Replacing the long-range repulsion in a 12-dot piece of the triangular lattice by a short-range lower bound

The dots, with one orbital each, lie on a triangular grid:

     1   2
   3       4   5   6
 7   8   9      10
          11  12

The 15 nearest-neighbour bonds are 1–2, 4–5–6, 7–8–9, 11–12, 1–3, 2–4, 3–7, 3–8, 4–9, 5–10, 6–10, 9–11 and 10–12. The Hamiltonian is H = −t Σ hᵢⱼ + U Σ nᵢ↑nᵢ↓ + Σ Vᵢⱼnᵢnⱼ, where hᵢⱼ = Σσ (c†ᵢσ cⱼσ + h.c.) hops along a bond. Here t = 1 and U = 6, so energies are in units of t. The last sum has each pair of dots once. At r spacings apart, Vᵢⱼ is 1.6/r rounded to 0.01.

E₀ is the lowest energy of this finite extended Hubbard model with four electrons. How much of the repulsion can a short-range model keep, while staying below it as an operator?

Bounds are rounded outwards (lower ones down, upper ones up), and the uniform repulsion W is rounded down. Errors come from the printed numbers.

Up to one-body terms the repulsion is ½Σᵢⱼ Vᵢⱼnᵢnⱼ, with Vᵢᵢ = U. Its rows for inequivalent dots are:
dot 1: 6.00, 1.60, 1.60, 0.92, 0.60, 0.44, 0.80, 0.92, 0.80, 0.46, 0.53, 0.44
dot 2: 1.60, 6.00, 0.92, 1.60, 0.92, 0.60, 0.60, 0.80, 0.92, 0.60, 0.60, 0.53
dot 3: 1.60, 0.92, 6.00, 0.80, 0.53, 0.40, 1.60, 1.60, 0.92, 0.44, 0.60, 0.46
dot 4: 0.92, 1.60, 0.80, 6.00, 1.60, 0.80, 0.60, 0.92, 1.60, 0.92, 0.92, 0.80
dot 5: 0.60, 0.92, 0.53, 1.60, 6.00, 1.60, 0.44, 0.60, 0.92, 1.60, 0.80, 0.92
dot 6: 0.44, 0.60, 0.40, 0.80, 1.60, 6.00, 0.35, 0.44, 0.60, 1.60, 0.60, 0.80

Put xᵢ = nᵢ − ρᵢ, with ρ = (0.35, 0.25, 0.43, 0.21, 0.37, 0.39, 0.39, 0.37, 0.21, 0.43, 0.25, 0.35) rounded from the symmetry-averaged density of H's numerical ground state, so that Σxᵢ = 0; all eigenvalues below are on such neutral vectors. If V − W is positive semidefinite on them, dropping ½x·(V − W)x can only lower the energy. This is Onsager's argument, and it leaves the repulsion W and a one-body potential. The simpler model's ground state, tried in the full H, also gives an upper bound. A uniform on-site W can be as large as V's least eigenvalue, 3.730, whose charge pattern is (0.20, −0.28, −0.19, 0.50, −0.30, 0.05, −0.05, 0.30, −0.50, 0.19, 0.28, −0.20). With W = 3.73, the dropped term's mean in H's numerical ground state is spread over V's eigenvectors as follows.

eigenvalue v | ⟨x²⟩ along it | ½(v − 3.73)⟨x²⟩
3.730 | 0.2677 | 0.000
3.944 | 0.3453 | 0.037
4.069 | 0.3527 | 0.060
4.072 | 0.3098 | 0.053
4.411 | 0.2922 | 0.099
4.465 | 0.3213 | 0.118
4.707 | 0.2873 | 0.140
5.565 | 0.2071 | 0.190
6.165 | 0.1665 | 0.203
6.665 | 0.1509 | 0.221
8.388 | 0.0591 | 0.138

A small semidefinite program then chooses, for each of three ranges, a W that is positive semidefinite on neutral vectors and makes that mean nearly least, and V − W ⪰ 0 is checked exactly after rounding. The table has one entry of each symmetry class where some W isn't 0.

dot or pair | V | W on-site | W up to one bond | W up to two bonds
1 | 6.00 | 3.93 | 4.93 | 5.15
2 | 6.00 | 3.90 | 4.80 | 4.75
3 | 6.00 | 3.83 | 4.76 | 5.36
4 | 6.00 | 3.32 | 4.63 | 4.89
5 | 6.00 | 3.97 | 4.81 | 5.32
6 | 6.00 | 4.44 | 5.15 | 5.63
1–2 | 1.60 | 0 | 0.64 | 0.58
1–3 | 1.60 | 0 | 0.52 | 0.90
2–4 | 1.60 | 0 | 0.46 | 0.57
3–7 | 1.60 | 0 | 0.66 | 1.16
3–8 | 1.60 | 0 | 0.59 | 0.97
4–5 | 1.60 | 0 | 0.55 | 0.77
4–9 | 1.60 | 0 | 0.63 | 0.52
5–6 | 1.60 | 0 | 0.68 | 1.13
1–4 | 0.92 | 0 | 0 | 0.03
1–7 | 0.80 | 0 | 0 | 0.34
1–8 | 0.92 | 0 | 0 | 0.24
2–3 | 0.92 | 0 | 0 | 0.07
2–5 | 0.92 | 0 | 0 | 0.17
3–9 | 0.92 | 0 | 0 | 0.17
4–6 | 0.80 | 0 | 0 | 0.20
4–8 | 0.92 | 0 | 0 | 0.08

Each interacting model's energy is certified by Cholesky factorization in every spin sector, in about 1.9 s. The best determinant found, which breaks spin symmetry with |n↑ − n↓| up to 0.38, gives −3.398, which is 0.487 above the last row's upper bound. Errors are measured from that bound, as shares of this correlation energy.

W | largest eigenvalue of V − W | dropped term's mean in H's state | Σ⟨nᵢ↑nᵢ↓⟩ in the simpler model | E₀ ≥ | E₀ ≤ | lower bound's error
none (Hartree) | 8.39 | 6.407 | 0.35 | −10.913 | −2.686 | 1443%
uniform on-site | 4.66 | 1.259 | 0.12 | −5.224 | −3.789 | 275%
on-site | 4.37 | 0.982 | 0.11 | −4.960 | −3.769 | 221%
up to one bond | 2.15 | 0.282 | 0.09 | −4.177 | −3.875 | 60%
up to two bonds | 1.19 | 0.112 | 0.09 | −4.000 | −3.882 | 24%
all of V | 0.00 | 0.000 | 0.08 | −3.886 | −3.885 | –

Cutting V off in the fluctuations x, while keeping the one-body potential, isn't safe. Taking U alone or U and the bonds' Vᵢⱼ as W leaves least eigenvalues of −2.27 and −2.18 in V − W, and gives energies of about −2.072 and −3.597, both above E₀.